Casimir inequalities for a spin-(1, ½, ½) Heisenberg strip with three sites, one triangle and one square per cell

Each cell n ∈ ℤ has spins aₙ, bₙ and cₙ of lengths 1, ½ and ½ (ħ = 1), and

H = Σₙ [aₙ·bₙ + aₙ·cₙ + aₙ·aₙ₊₁ + bₙ·aₙ₊₁ + cₙ·bₙ₊₁].

Bound the ground-state energy per cell, e, in exact rationals by adding angular momenta.

Bounds and percentage ranges are rounded outwards (lower ends down, upper ends up), but a fraction's decimal after ≈ is rounded to the nearest. The gap and percentages come from the printed bounds.

Averaged over n, let x = ⟨aₙ·bₙ⟩, y = ⟨aₙ·cₙ⟩, z = ⟨aₙ·aₙ₊₁⟩, u = ⟨bₙ·aₙ₊₁⟩ and v = ⟨cₙ·bₙ₊₁⟩, so that e = x + y + z + u + v. A block here is two groups of spins, with one coupling inside each and one between them. The pairs in a group of total length A add up to [A(A + 1) − Σs(s + 1)]/2, and groups of lengths A ≥ B have a scalar product in [−B(A + 1), AB]. A block's lowest level is a linear inequality on the means, and a linear program combines these.

Single bonds give x ≥ −1, y ≥ −1, z ≥ −2, u ≥ −1 and v ≥ −3/4, so e ≥ −1 − 1 − 2 − 1 − 3/4 = −23/4 = −5.75.

Blocks of three spins:
- (a₁ + b₁ + a₂)² ≥ 3/4 (spin ½ or more) puts its three pairs' sum at or above (3/4 − 2×2 − 3/4)/2, so x + z + u ≥ −2 (the last optimum had −4).
- c₁·(a₁ + b₂) ≥ −½×(3/2 + 1), so y + v ≥ −5/4 (was −7/4).
Then e = (x + z + u) + (y + v) ≥ −2 − 5/4 = −13/4 = −3.25. An optimal point is x = −1/2, y = −1/2, z = −1, u = −1/2, v = −3/4. Such blocks of four, five or six gain nothing in x, y, z, u and v alone.

All two-group blocks of up to six among seven consecutive spins (ordered a₁, b₁, c₁, a₂, …), with 18 unknowns, give e ≥ −3.0058 from 18 inequalities, a separate certificate that is not printed.

From above, take products of blocks in which two groups at full length are coupled to their least total spin. The projection theorem gives the moments, and a bond between blocks has their product. Periods of 1, 2 and 3 cells were searched.
- Single spins, repeated every two cells: point a₁, b₂, c₂ up and b₁, c₁, a₂ down. Then x = −1/2, y = −1/2, z = −1, u = 1/2 and v = −1/4, so e ≤ −7/4 = −1.75.
- Pairs, repeated every two cells: couple a₁ with b₁ to total spin ½, pointing up, so that ⟨a₁·b₁⟩ = −1, ⟨aᶻ₁⟩ = 2/3 and ⟨bᶻ₁⟩ = −1/6; likewise a₂ with c₂, pointing down; couple c₁ with b₂ to a singlet, so that ⟨c₁·b₂⟩ = −3/4. Then x = (−1 + 0)/2 = −1/2, y = (0 − 1)/2 = −1/2, z = −4/9, u = (1/9 + 0)/2 = 1/18 and v = (−3/4 − 1/36)/2 = −7/18, so e ≤ −16/9 ≈ −1.7778.
- Up to five spins, repeated every two cells: couple a₁ + b₂ (spin 3/2) with c₁ + a₂ (spin 3/2) to a singlet, so that, for example, ⟨a₁·a₂⟩ = −5/3, ⟨c₁·b₂⟩ = −5/12 and ⟨a₁·c₁⟩ = −5/6; couple c₂ with b₃ to a singlet, so that ⟨c₂·b₃⟩ = −3/4. Then x = (0 − 5/6)/2 = −5/12, y = (−5/6 + 0)/2 = −5/12, z = (−5/3 + 0)/2 = −5/6, u = 0 and v = (−5/12 − 3/4)/2 = −7/12, so e ≤ −9/4 = −2.25.

Numerically, locally translation-invariant density matrices on 9 spins certify e ≥ −2.741 (0.5 s for the best cluster tried), and a matrix-product state of bond dimension 32 certifies e ≤ −2.694 (0.9 s). The gap between the rational bounds −3.0058 (from all two-group blocks) and −9/4 is 0.756, about 28% of |e| ≈ 2.694. By the numerical bounds, the rational lower bound's own error is 35 to 42% of that gap.

The matrix-product state has x = −0.582, y = −0.648, z = −1.061, u = 0.116 and v = −0.519 (uncertified). Its excess over −13/4 is the sum of each inequality's slack times its multiplier:

inequality | slack | multiplier | product
x + z + u ≥ −2 | 0.473 | 1 | 0.473
y + v ≥ −5/4 | 0.083 | 1 | 0.083

These products, from the rounded means, add up to 0.556.

With coupling J on the v bonds, e = x + y + z + u + Jv. Leaving out the uncoupled pairs, the inequalities above give:

J | optimal x, y, z, u, v | e ≥
0 to 1 | 0, −1, −1, −1, −1/4 | −3 − (1/4)J
1 to 4 | 0, −1/2, −3/2, −1/2, −3/4 | −5/2 − (3/4)J